Choosing moments to bound the energy of an eight-site piece of the triangular lattice in the Hubbard model

The sites, with one orbital each, lie on a triangular grid:

 1   2   3       4
   5   6   7   8

The 11 nearest-neighbour bonds are 1–2–3, 5–6–7–8, 1–5, 2–5, 2–6, 3–6, 3–7 and 4–8. The Hamiltonian is H = −t Σ hᵢⱼ + U Σ nᵢ↑nᵢ↓, where hᵢⱼ = Σσ (c†ᵢσ cⱼσ + h.c.) hops along a bond. Here t = −1 and U = 8, so energies are in units of |t|.

E₀ is the lowest energy of this finite lattice model with eight electrons. Which of 11 families of constraints raise a lower bound on it most?

Bounds are rounded outwards (lower ones down, upper ones up), and in the table of candidates, shares between 1.5% and 2% are rounded down. Unless stated otherwise, gaps and percentages come from the printed numbers.

The one-electron levels are −1.975, −1.598, −1.254, −0.475, −0.364, 0.850, 1.603 and 3.213, so eight free electrons close a shell below a gap of 0.111, at a total of −10.60. With the interaction, the best determinant found, which breaks spin symmetry with |n↑ − n↓| up to 0.97, gives E₀ ≤ −2.191, and a Lanczos vector of spin 0 over 4900 determinants gives E₀ ≤ −2.866. Their difference, 0.675, serves as the correlation energy.

A ground state makes the matrix ⟨A†B⟩ positive semidefinite for A, B in any list of operators, and has ⟨A†(Σnᵢ − 8)⟩ = 0, so the least ⟨H⟩ under these conditions is a lower bound. The first list has 1, cᵢσ, nᵢ, nᵢ↑nᵢ↓, cᵢ↑cᵢ↓, the spins Sᵢ and their adjoints. Averaging over spin rotations leaves 212 unknown moments, and the bound is −10.432. No state has the optimal moments found. They make site 8 empty, single and double with probabilities p₀ = 0.000, p₁ = 1.000 and p₂ = 0.000, for which Cauchy–Schwarz limits √(⟨h₄₈⟩² + ⟨h₇₈⟩²) to √(8p₁)(√p₀ + √p₂) = 0.00, yet they have √(1.631² + 1.055²) = 1.94.

At site 3 the equations of motion are
  [c₃↑, H] = c₂↑ + c₆↑ + c₇↑ + 8n₃↓c₃↑,
  [n₃↓c₃↑, H] = 8n₃↓c₃↑ + (n₃↓c₂↑ − S⁻₃c₂↓ + c†₂↓c₃↑c₃↓) + (n₃↓c₆↑ − S⁻₃c₆↓ + c†₆↓c₃↑c₃↓) + (n₃↓c₇↑ − S⁻₃c₇↓ + c†₇↓c₃↑c₃↓).
They suggest some of these 11 candidates, each taken together with adjoints, spin-rotated images and i ↔ j:
- Hubbard operators: nᵢ↓cᵢ↑ on the 8 sites
- bond hops: c†ᵢσ cⱼσ′ on the 11 bonds
- bond pairs: cᵢσ cⱼσ′ on the 11 bonds
- spin-dressed electrons: Sᶻᵢcⱼ↑ + S⁻ᵢcⱼ↓ on the 11 bonds
- charge-dressed electrons: nᵢcⱼ↑ on the 11 bonds
- electron triples: cᵢ↑cᵢ↓cⱼ↑ on the 11 bonds
- distant spin dressings: Sᶻᵢcₖ↑ + S⁻ᵢcₖ↓ on the 8 pairs i, k two bonds apart
- distant pair dressings: c†ₖ↓cᵢ↑cᵢ↓ on the 8 pairs i, k two bonds apart
- two-site density matrices: ρ ⪰ 0 on the 11 bonds
- three-site density matrices: ρ ⪰ 0 on the 15 connected triples
- stationarity conditions: ⟨[H, A†B]⟩ = 0, true of any eigenstate, for A and B of the form cᵢ↑ or nᵢ↓cᵢ↑

Each round tries every candidate left. The table gives the share of the remaining gap that it closes, and the best is kept. A row ends when its family is kept. We stop after six rounds. Figures for sets whose bounds aren't printed use unrounded values.

candidate | round 1 | round 2 | round 3 | round 4 | round 5 | round 6
Hubbard operators | 81% | 10% | 21% | 42%
bond hops | 84%
bond pairs | 66% | 20% | 10% | 9% | 1.7% | 1%
spin-dressed electrons | 0% | 26% | 31%
charge-dressed electrons | 70% | 2% | 0% | 5% | 8% | 9%
electron triples | 0% | 13% | 4% | 2% | 0.2% | 0.1%
distant spin dressings | 0% | 3% | 0.2% | 5% | 19%
distant pair dressings | 4% | 0.1% | <0.1% | 5% | 4% | 5%
two-site density matrices | 46% | 6% | 0% | 0% | 0% | 0%
three-site density matrices | 83% | 54%
stationarity conditions | 0% | 1% | 10% | 8% | 7% | 5%

round | added | moments | largest block | seconds for the kept set | E₀ ≥ | gap/correlation energy
1 | bond hops | 599 | 38 | 0.3 | −4.108 | 184%
2 | three-site density matrices | 1507 | 38 | 2.9 | −3.434 | 84%
3 | spin-dressed electrons | 1699 | 38 | 3.1 | −3.259 | 58%
4 | Hubbard operators | 1790 | 38 | 3.6 | −3.095 | 34%
5 | distant spin dressings | 2228 | 54 | 7.4 | −3.051 | 27%
6 | charge-dressed electrons | 2886 | 76 | 13 | −3.035 | 25%

The spin-dressed electrons work together with the bond hops: they raise the bound by under 0.001 in round 1, but by 0.322 in round 2. Once the bond hops are in, the gain from three-site density matrices falls from 6.273 to 0.674. Leaving one family out of the final set multiplies its gap by 1.00 (bond hops), 1.15 (three-site density matrices), 2.4 (spin-dressed electrons), 2.1 (Hubbard operators), 1.24 (distant spin dressings) and 1.09 (charge-dressed electrons).

Here are some uncertified moments of the optima found, beside the trial state's. Some spin correlations are left out.

moment | round 1 | round 2 | round 6 | trial state
⟨n₁⟩ | 1.001 | 1.007 | 1.008 | 1.014
⟨n₂⟩ | 1.009 | 1.003 | 0.995 | 0.996
⟨n₃⟩ | 0.999 | 0.992 | 0.997 | 0.990
⟨n₄⟩ | 0.995 | 0.998 | 1.000 | 1.000
⟨n₅⟩ | 0.999 | 0.995 | 0.997 | 0.990
⟨n₁↑n₁↓⟩ | 0.044 | 0.046 | 0.040 | 0.041
⟨n₂↑n₂↓⟩ | 0.054 | 0.055 | 0.046 | 0.041
⟨n₃↑n₃↓⟩ | 0.042 | 0.042 | 0.043 | 0.032
⟨n₄↑n₄↓⟩ | 0.025 | 0.023 | 0.024 | 0.025
⟨n₅↑n₅↓⟩ | 0.042 | 0.044 | 0.042 | 0.032
⟨h₁₂⟩ | −0.699 | −0.612 | −0.580 | −0.524
⟨h₁₅⟩ | −0.622 | −0.673 | −0.615 | −0.642
⟨h₂₃⟩ | −0.716 | −0.696 | −0.625 | −0.585
⟨h₂₅⟩ | −0.410 | −0.233 | −0.214 | −0.067
⟨h₂₆⟩ | −0.460 | −0.495 | −0.308 | −0.414
⟨S₁·S₂⟩ | – | −0.298 | −0.340 | −0.340
⟨S₁·S₅⟩ | – | −0.383 | −0.383 | −0.466
⟨S₂·S₃⟩ | – | −0.398 | −0.378 | −0.414
⟨S₂·S₅⟩ | – | 0.040 | 0.050 | 0.153

The mean occupations per one-electron orbital, each rounded on its own, are:

level | round 1 | round 2 | round 6 | trial state
−1.975 | 1.866 | 1.675 | 1.583 | 1.587
−1.598 | 1.718 | 1.445 | 1.445 | 1.316
−1.254 | 1.573 | 1.479 | 1.443 | 1.415
−0.475 | 0.848 | 1.011 | 1.005 | 1.000
−0.364 | 0.869 | 1.069 | 1.070 | 1.098
0.850 | 0.378 | 0.664 | 0.639 | 0.684
1.603 | 0.295 | 0.427 | 0.481 | 0.542
3.213 | 0.453 | 0.230 | 0.335 | 0.358

With the multipliers checked in interval arithmetic, the families kept give −3.035 ≤ E₀ ≤ −2.866. For other values of U, here is the bracket with the first list and Hubbard operators, and the share of it that one more family closes.

U | −8 | −2 | 1 | 2 | 4 | 16
E₀ ≤ | −35.266 | −15.508 | −8.713 | −7.160 | −4.871 | −1.535
E₀ ≥ | −36.310 | −16.029 | −9.091 | −7.930 | −6.251 | −2.528
bond hops | 10% | 19% | 22% | 20% | 20% | 20%
bond pairs | 0% | 0% | 0% | 0% | 0.2% | 2%
spin-dressed electrons | 18% | 35% | 60% | 58% | 59% | 80%
charge-dressed electrons | 50% | 38% | 21% | 17% | 16% | 17%
electron triples | 0% | 0% | 0% | 0% | 0% | 0%
distant spin dressings | 2% | 14% | 27% | 19% | 14% | 8%
distant pair dressings | 6% | 12% | 10% | 5% | 2% | 0.1%
two-site density matrices | 7% | 2% | 1% | 0.5% | 2% | 10%
three-site density matrices | 52% | 43% | 46% | 42% | 42% | 59%
stationarity conditions | 1% | 0.3% | <0.1% | 0.1% | 0% | 0%